Bounds on the magnetization curve of the mixed-spin (1, 1/2) Heisenberg antiferromagnet on a planar tiling (3⁴; 3².5.3.5; 3.5.3.5), J = (1, 1/2, 1, 1)

Spins 1 (A sites) and 1/2 (B and C sites) sit on an infinite planar tiling with the polygons (3⁴; 3².5.3.5; 3.5.3.5) around its vertices. Its 2D cell has twelve sites (A1 to A8, B1, B2, C1, C2), and A7(−1,0) is A7 shifted by (−1,0) cells. Each cell's 28 bonds form four symmetry classes:
class 1, J₁ = 1: A1–A2, A1–A8, A2–A3, A3–A8, A4–A5, A4–A7, A5–A6, A6–A7 (making squares)
class 2, J₂ = 1/2: A1–A7(−1,0), A2–A4, A3–A5(0,−1), A6–A8(1,1) (making dimers)
class 3, J₃ = 1: A1–B1, A2–B2, A3–B1(0,−1), A4–B2, A5–B1, A6–B2(0,1), A7–B1(1,0), A8–B2(−1,0) (making four-arm stars)
class 4, J₄ = 1: A1–C1, A2–C1, A3–C1, A4–C2, A5–C2, A6–C2, A7–C2, A8–C1 (making four-arm stars)
H = Σ J Sᵢ·Sⱼ − h Σ Sᶻᵢ counts each bond once, with ħ = 1. Bound the ground-state energy per site e at every h ≥ 0, and the field h* at which all spins become polarized.

Decimal bounds and ranges are rounded outwards (lower ends down, upper ends up), the cone's coefficient of sin²θ up and its highest h down. Gaps come from the rounded bounds.

Let c₁, c₂, c₃, c₄ be the mean of ⟨S·S⟩ over each class, and m that of ⟨Sᶻ⟩, which by site letter is m = (2/3)m(A) + (1/6)m(B) + (1/6)m(C). Then e = (2/3)c₁ + (1/6)c₂ + (2/3)c₃ + (2/3)c₄ − hm. A piece with total spin T has Tᶻ ≤ T, so any rising line under its levels, plotted against T, is an operator inequality in Tᶻ. Averaged over the piece's symmetry copies, it holds for these means in any state. S₁, S₂, … are a piece's spins as listed, and a sum of spins shares its letter with its quantum number.

The bond A1–A2 has levels −2, −1, 1 at T = 0, 1, 2, so c₁ ≥ max[−2, 2m(A) − 2, 4m(A) − 3].
The bond A1–A7(−1,0) likewise gives c₂ ≥ max[−2, 2m(A) − 2, 4m(A) − 3].
The bond B1–A1 has levels −1, 1/2 at T = 1/2, 3/2, so c₃ ≥ max[−1, (3/2)m(A) + (3/2)m(B) − 7/4].
The bond C1–A1 likewise gives c₄ ≥ max[−1, (3/2)m(A) + (3/2)m(C) − 7/4].
(a) On the square pyramid {C1, A1, A3, A2, A8}, K = S₂+S₃, L = S₄+S₅ and T = S₁+K+L give S₁·K + S₁·L + K·L = (1/2)T(T+1) − (1/2)L(L+1) − (1/2)K(K+1) − 3/8. Its lowest level for each T is −6, −9/2, −2, 3/2, 6 at T = 1/2, 3/2, 5/2, 7/2, 9/2, and Tᶻ averages to 4m(A) + m(C). So
  4c₁ + 4c₄ ≥ max[−6, 6m(A) + (3/2)m(C) − 27/4, 10m(A) + (5/2)m(C) − 33/4, 14m(A) + (7/2)m(C) − 43/4, 18m(A) + (9/2)m(C) − 57/4].
(b) On the triangle {B1, A1, A7(−1,0)}, T = S₁+S₂+S₃ gives S₁·S₂ + S₁·S₃ + S₂·S₃ = (1/2)T(T+1) − 19/8. Its lowest level for each T is −2, −1/2, 2 at T = 1/2, 3/2, 5/2, and Tᶻ averages to 2m(A) + m(B). So
  c₂ + 2c₃ ≥ max[−2, 3m(A) + (3/2)m(B) − 11/4, 5m(A) + (5/2)m(B) − 17/4].
(c) On the bow tie {B1, A1, A7(−1,0), A5, A3(0,1)}, K = S₂+S₃, L = S₄+S₅, M = K+L and T = S₁+M give 4S₁·M + S₄·S₅ + S₂·S₃ = 2T(T+1) − 2M(M+1) + (1/2)L(L+1) + (1/2)K(K+1) − 11/2. Its lowest level for each T is −7, −8, −8, −8, 10 at T = 1/2, 3/2, 5/2, 7/2, 9/2, and Tᶻ averages to 4m(A) + m(B). So
  2c₂ + 16c₃ ≥ max[−8, 72m(A) + 18m(B) − 71].

Minimizing e under these, with c₁ ≤ 1, c₂ ≤ 1, c₃ ≤ 1/2, c₄ ≤ 1/2, |m(A)| ≤ 1, |m(B)| ≤ 1/2 and |m(C)| ≤ 1/2, gives a broken line:
h | optimal c₁, c₂, c₃, c₄ | optimal m(A), m(B), m(C) | e ≥
0 to 2 | −1/2, −4/3, −1/3, −1 | 0, 1/2, 1/2 | −13/9 − (1/6)h
2 to 3 | −1/2, −1/3, −11/24, −5/8 | 1/4, 1/2, 1/2 | −10/9 − (1/3)h
3 to 19/5 | −5/12, 0, −1/2, −1/2 | 1/3, 1/2, 1/2 | −17/18 − (7/18)h
19/5 to 9/2 | −1/4, 2/7, −15/28, −1/4 | 1/2, 13/42, 1/2 | −9/14 − (59/126)h
9/2 to 11/2 | −1/4, 0, −1/4, −1/4 | 1/2, 1/2, 1/2 | −1/2 − (1/2)h
11/2 to 13/2 | 1/4, 1/2, 1/8, 1/8 | 3/4, 1/2, 1/2 | 5/12 − (2/3)h
above 13/2 | 1, 1, 1/2, 1/2 | 1, 1/2, 1/2 | 3/2 − (5/6)h
As e is concave in h, and its slope is at least −5/6, only the corners need proof, each by a positive combination of the inequalities. For example:
  h = 0: e = (2/3)(c₁ + c₄) + (1/9)(c₂ + 2c₃) + (1/18)(c₂ + 8c₃) ≥ −1 − 2/9 − 2/9 = −13/9
  h = 19/5: e = (13/60)(−m(C)) + (2/15)(2c₃ − 3m(A) − 3m(B)) + (1/12)(8c₁ + 8c₄ − 20m(A) − 5m(C)) + (7/90)(2c₂ + 4c₃ − 6m(A) − 3m(B)) + (1/90)(c₂ + 8c₃) ≥ −13/120 − 7/15 − 11/8 − 77/180 − 2/45 = −109/45
  h = 13/2: e = (1/6)(−m(B)) + (1/3)(−m(C)) + (1/6)(2c₃ − 3m(A) − 3m(B)) + (1/12)(8c₁ + 8c₄ − 36m(A) − 9m(C)) + (1/12)(2c₂ + 4c₃ − 10m(A) − 5m(B)) ≥ −1/12 − 1/6 − 7/12 − 19/8 − 17/24 = −47/12

Trial states give upper bounds. In the cone state the spins have azimuth 0° at A1, 165° at A2, 0° at A3, 45° at A4, 240° at A5, 45° at A6, 240° at A7, 165° at A8, 120° at B1, 285° at B2, 270° at C1, 150° at C2 in every cell, and one polar angle θ. So e ≤ −0.937 sin²θ + (3/2) cos²θ − (5/6)h cos θ, which is least at cos θ ≈ 0.1710 h, up to 1.
State 1 has each class-1 square at its lowest level with T = Tᶻ = 0, and the other spins up: c₁ = −3/2, c₂ = 0, c₃ = 0, c₄ = 0 and m = 1/6, so e ≤ −1 − (1/6)h.
State 2 has each class-1 square at its lowest level with T = Tᶻ = 1, shared equally by its sites, and the other spins up: c₁ = −5/4, c₂ = 1/16, c₃ = 1/8, c₄ = 1/8 and m = 1/3, so e ≤ −21/32 − (1/3)h.
State 3 has each class-1 square at its lowest level with T = Tᶻ = 2, shared equally by its sites, and the other spins up: c₁ = −3/4, c₂ = 1/4, c₃ = 1/4, c₄ = 1/4 and m = 1/2, so e ≤ −1/8 − (1/2)h.
State 4 has each class-1 square at its lowest level with T = Tᶻ = 3, shared equally by its sites, and the other spins up: c₁ = 0, c₂ = 9/16, c₃ = 3/8, c₄ = 3/8 and m = 2/3, so e ≤ 19/32 − (2/3)h.
State 5 has all spins up: c₁ = 1, c₂ = 1, c₃ = 1/2, c₄ = 1/2 and m = 5/6, so e ≤ 3/2 − (5/6)h.

The pieces are added one at a time below. Gaps are relative to 1.000, the size of the trial energy at h = 0. The last column is what the inequalities allow once e is at most the trial energy, before that is rounded.
h | e ≥ from bonds | with (a) | with (b) | with (c) | e ≤ | gap | m over its saturated value
0 | −3.000 | −2.000 | −1.667 | −1.445 | −1.000 (state 1) | 45% | ≤ 0.45
1 | −3.167 | −2.167 | −1.834 | −1.612 | −1.166 (state 1) | 45% | ≤ 0.54
2 | −3.334 | −2.334 | −2.000 | −1.778 | −1.333 (state 1) | 45% | ≤ 0.66
3 | −3.500 | −2.542 | −2.230 | −2.112 | −1.656 (state 2) | 46% | 0.08 to 0.77
4 | −3.667 | −2.834 | −2.542 | −2.516 | −2.125 (state 3) | 39% | 0.20 to 0.86
5 | −3.834 | −3.250 | −3.000 | −3.000 | −2.739 (state 4) | 26% | 0.38 to 0.95
6 | −4.167 | −3.667 | −3.584 | −3.584 | −3.500 (state 5) | 8.4% | 0.60 to 1.00

Above h = 13/2 the lower bound equals the polarized state's energy, so h* ≤ 13/2. The cone is lower than that state up to h = 5.848. Small tilts εu, with u = 1, −1, 1, 1, −1, 1, −1, −1, 0, 0, 0, 0 on A1, A2, A3, A4, A5, A6, A7, A8, B1, B2, C1, C2, do better. As Σ(uᵢ − uⱼ)² is 32, 16, 8 and 8 by class, they change a cell's energy by ε²/2 times hΣSᵢuᵢ² − ΣJSᵢSⱼ(uᵢ − uⱼ)² = 8h − 48, which is negative for h < 6. So 6.000 ≤ h* ≤ 6.500.